The order of levels in a Coulomb potential with a 1/r⁶ core in three dimensions

(a) A particle in three dimensions has H = −∇² + V with V = 1/(2r⁶) − 8/r (ħ²/2m = 1). Let E(n, ℓ) be the level with n radial nodes and angular momentum ℓ ≥ 0. Place E(1, 0) among the nodeless levels E(0, ℓ).
(b) As in (a), with V = 1/(2r⁶) − 20/r.

Bounds are rounded outwards (lower ones down, upper ones up). Percentages come from the rounded numbers as printed.

(a) Sector ℓ = 0. Here ∇²ψ = ψ″ + 2ψ′/r, with weight r². The Kratzer potential V₀ = 2/r² − 28/(3r) has levels eₙ = −196/(9(n + 2)²). Since
  r⁶(V − V₀ + 2/9) = 2r⁶/9 + 4r⁵/3 − 2r⁴ + 1/2 = (r − 1)²(2r⁴/9 + 16r³/9 + 4r²/3 + 8r/9 + 4/9) + 1/18 ≥ 0
min–max gives E(1, 0) ≥ −196/81 − 2/9 = −214/81.

Take φ = r³ e^(−2r) and the orthogonal χ = (r − 9/4)φ. Matrix elements are taken as (g, Hh) = ∫(g′h′ + Vgh). Averaging over the normalized φ², ⟨rⁿ⁺¹⟩/⟨rⁿ⟩ = (n + 9)/4, so ⟨1/r⁶⟩ = 64/315, ⟨1/r⁵⟩ = 16/105, ⟨1/r⁴⟩ = 16/105, ⟨1/r²⟩ = 2/7, ⟨1/r⟩ = 1/2, ⟨r⟩ = 9/4 and ⟨r²⟩ = 45/8. Then
  (φ, Hφ) = ⟨4 − 20/r + 9/r² + 1/(2r⁶)⟩ = 4 − 10 + 18/7 + 32/315 = −1048/315
  (φ, Hχ) = ⟨4r − 31 + 57/r − 81/(4r²) + 1/(2r⁵) − 9/(8r⁶)⟩ = 9 − 31 + 57/2 − 81/14 + 8/105 − 8/35 = 59/105
  (χ, Hχ) = ⟨4r² − 42r + 541/4 − 621/(4r) + 729/(16r²) + 1/(2r⁴) − 9/(4r⁵) + 81/(32r⁶)⟩ = 45/2 − 189/2 + 541/4 − 621/8 + 729/56 + 8/105 − 12/35 + 18/35 = −233/210
  ‖χ‖² = ⟨r² − 9r/2 + 81/16⟩ = 45/8 − 81/8 + 81/16 = 9/16
The Ritz values solve (E + 1048/315)(E + 1864/945) = 55696/99225, so E(0, 0) ≤ −2504/945 − √((128/189)² + 55696/99225) < −3.65 and E(1, 0) ≤ −2504/945 + √((128/189)² + 55696/99225) < −1.63.

Sector ℓ = 1, where ψ = rf(r) times a harmonic and the weight is r⁴. Take f = φ = r³ e^(−3r), so that f′/φ = 3/r − 3. Averaging over the normalized φ², ⟨rⁿ⁺¹⟩/⟨rⁿ⟩ = (n + 11)/6, so ⟨1/r⁶⟩ = 54/175, ⟨1/r²⟩ = 2/5 and ⟨1/r⟩ = 3/5. Then
  kinetic = ⟨9 − 18/r + 9/r²⟩ = 9 − 54/5 + 18/5 = 9/5
  potential = ⟨−8/r + 1/(2r⁶)⟩ = −24/5 + 27/175 = −813/175
and E(0, 1) ≤ 9/5 − 813/175 = −498/175 < −2.84.

Sector ℓ = 3, where ψ = r³f(r) times a harmonic and the weight is r⁸. Here H ≥ inf U with U = V + div W − W² and div W = W′ + 8W/r. For W = 1,
  div W = 8/r and W² = 1
  U = 1/(2r⁶) − 1
  r⁶(U + 1) = 1/2 ≥ 0
so E(0, 3) ≥ −1.

So E(0, 1) < E(1, 0) < E(0, 3), with −2.65 ≤ E(1, 0) ≤ −1.63, a width of 45% of its numerical height above E(0, 0). These bounds don't place E(0, 2). Numerically (uncertified), E(1, 0) ≈ −1.761, E(0, 0) ≈ −4.005, E(0, 1) ≈ −2.956, E(0, 2) ≈ −1.726 and E(0, 3) ≈ −0.999.

(b) Sector ℓ = 0. Here ∇²ψ = ψ″ + 2ψ′/r, with weight r². The Kratzer potential V₀ = 6/r² − 26/r has levels eₙ = −169/(n + 3)². Since
  r⁶(V − V₀) = 6r⁵ − 6r⁴ + 1/2 = (r − 4/5)²(6r³ + 18r²/5 + 48r/25 + 96/125) + 53/6250 ≥ 0
min–max gives E(1, 0) ≥ −169/16.

Take φ = r^(9/2) e^(−4r) and the orthogonal χ = (r − 3/2)φ. Averaging over the normalized φ², ⟨rⁿ⁺¹⟩/⟨rⁿ⟩ = (n + 12)/8, so ⟨1/r⁶⟩ = 8192/10395, ⟨1/r⁵⟩ = 2048/3465, ⟨1/r⁴⟩ = 256/495, ⟨1/r²⟩ = 32/55, ⟨1/r⟩ = 8/11, ⟨r⟩ = 3/2 and ⟨r²⟩ = 39/16. Then
  (φ, Hφ) = ⟨16 − 56/r + 81/(4r²) + 1/(2r⁶)⟩ = 16 − 448/11 + 648/55 + 4096/10395 = −130472/10395
  (φ, Hχ) = ⟨16r − 84 + 435/(4r) − 243/(8r²) + 1/(2r⁵) − 3/(4r⁶)⟩ = 24 − 84 + 870/11 − 972/55 + 1024/3465 − 2048/3465 = 778/693
  (χ, Hχ) = ⟨16r² − 112r + 985/4 − 801/(4r) + 729/(16r²) + 1/(2r⁴) − 3/(2r⁵) + 9/(8r⁶)⟩ = 39 − 168 + 985/4 − 1602/11 + 1458/55 + 128/495 − 1024/1155 + 1024/1155 = −641/396
  ‖χ‖² = ⟨r² − 3r + 9/4⟩ = 39/16 − 9/2 + 9/4 = 3/16
The Ritz values solve (E + 130472/10395)(E + 2564/297) = 9684544/1440747, so E(0, 0) ≤ −4078/385 − √((20366/10395)² + 9684544/1440747) < −13.84 and E(1, 0) ≤ −4078/385 + √((20366/10395)² + 9684544/1440747) < −7.34.

Sector ℓ = 1, where ψ = rf(r) times a harmonic and the weight is r⁴. Take f = φ = r⁴ e^(−6r), so that f′/φ = 4/r − 6. Averaging over the normalized φ², ⟨rⁿ⁺¹⟩/⟨rⁿ⟩ = (n + 13)/12, so ⟨1/r⁶⟩ = 1728/385, ⟨1/r²⟩ = 12/11 and ⟨1/r⟩ = 1. Then
  kinetic = ⟨36 − 48/r + 16/r²⟩ = 36 − 48 + 192/11 = 60/11
  potential = ⟨−20/r + 1/(2r⁶)⟩ = −20 + 864/385 = −6836/385
and E(0, 1) ≤ 60/11 − 6836/385 = −4736/385 < −12.30.

Sector ℓ = 3, where ψ = r³f(r) times a harmonic and the weight is r⁸. Here H ≥ inf U with U = V + div W − W² and div W = W′ + 8W/r. For W = 5/2,
  div W = 20/r and W² = 25/4
  U = 1/(2r⁶) − 25/4
  r⁶(U + 25/4) = 1/2 ≥ 0
so E(0, 3) ≥ −25/4 = −6.25.

So E(0, 1) < E(1, 0) < E(0, 3), with −10.57 ≤ E(1, 0) ≤ −7.34, a width of 45% of its numerical height above E(0, 0). These bounds don't place E(0, 2). Numerically (uncertified), E(1, 0) ≈ −7.623, E(0, 0) ≈ −14.810, E(0, 1) ≈ −12.647, E(0, 2) ≈ −9.248 and E(0, 3) ≈ −6.072.